Effective mass along ∇z from the ground state's density, in a hexagonal lattice with space group P6₃/mmc

In the infinite continuum, H = −∇² + (∇²√ρ)/√ρ has ground state √ρ, where

ρ = 1 + 0.25 C₁
C₁ = [sin x − sin y − sin(x − y)] sin z

The coordinates are the phases of the reciprocal basis vectors, in which ∇² = ∂x² + ∂x∂y + ∂y² + 0.25∂z². For small k along ∇z the lowest band is φ|k|². Bound φ = m/m*, which is also a mean-field condensate's superfluid fraction at this density.

Bounds are rounded outwards (lower ones down, upper ones up). Percentages come from the printed numbers.

For periodic u, the state √ρ exp(iκ(z + u)) has energy κ²J, where J = ⟨ρ|∇(z + u)|²⟩ is a mean over the cell. The best u is exact to order κ², so φ = min J/0.25. Subdividing the cell proves 0.35 ≤ ρ ≤ 1.65, so φ ≥ 0.35. By Cauchy–Schwarz, any conserved current also gives a lower bound. A uniform one gives φ ≥ 1/⟨1/ρ⟩ ≥ 0.94, and straight streamlines (Leggett) the mean of each line's harmonic mean, φ ≥ 0.94. At fixed z, ρ averages to 1, so no u(z) improves on φ ≤ 1.

Any u has a residual r = ∇·ρ∇(z + u), and correcting it would lower J by exactly ⟨r (−∇·ρ∇)⁻¹ r⟩. Replacing ρ there by its extremes puts the minimum between J − R/0.35 and J − R/1.65, where R = ⟨r (−∇²)⁻¹ r⟩. These five waves are needed, with −∇²f = tf:

wave | t | mean square
f₁ = [sin x − sin y − sin(x − y)] cos z | 1.25 | 3/4
f₂ = sin 2z | 1 | 1/2
f₃ = [cos x + cos y + cos(x − y)] sin 2z | 2 | 3/4
f₄ = [cos(2x − y) + cos(x − 2y) + cos(x + y)] sin 2z | 4 | 3/4
f₅ = [cos 2x + cos 2y + cos(2x − 2y)] sin 2z | 5 | 3/4

∇z·∇C₁ = 0.25 f₁. So u = 0 has r = 0.0625 f₁ and R = 0.0625²×(3/4)/1.25 ≈ 0.002344, giving 0.9732 ≤ φ ≤ 0.9944. Next vary u in f₁.

−∇·(C₁∇f₁) = (3/8) f₂ − (1/2) f₃ + f₄ − (5/8) f₅

With coefficient c₁, J = 0.25 − 0.09375 c₁ + 0.9375 c₁². Near its minimum, u = 0.05 f₁ has J ≈ 0.247656 and
r = −0.0046875 f₂ + 0.00625 f₃ − 0.0125 f₄ + 0.0078125 f₅.
Then R ≈ 6.41×10⁻⁵ (46% from f₄, 23% from f₃, 17% from f₂ and the rest from f₅), so 0.98989 ≤ φ ≤ 0.99047. The best u has the symmetry of ∇z·∇ρ, and all such waves up to a cutoff give:

symmetrized waves in u | J/0.25 ≤ | φ ≥ | φ ≤ | width/(1 − φ) | time
2 with t ≤ 1.25 | 0.99059 | 0.98996 | 0.99046 | 5.2% | 1 ms
6 with t ≤ 4 | 0.99040 | 0.99025 | 0.99037 | 1.2% | 7 ms
15 with t ≤ 8 | 0.9903417 | 0.9903319 | 0.9903397 | 0.081% | 1 ms
33 with t ≤ 15.25 | 0.99033771 | 0.99033745 | 0.99033766 | 0.0022% | 3 ms

So 1.00975661 ≤ m*/m ≤ 1.00975683. Second order in ρ − 1 gives 1 − 0.002344/0.25, which is provably too high, by about 3.0% of 1 − φ. Along ∇x, φ lies in [0.98046, 0.98047], so that direction is heavier.

Changing the modulation gives:

ρ | second order | certified φ
1 + 0.125 C₁ | 0.99766 | [0.99763, 0.99764]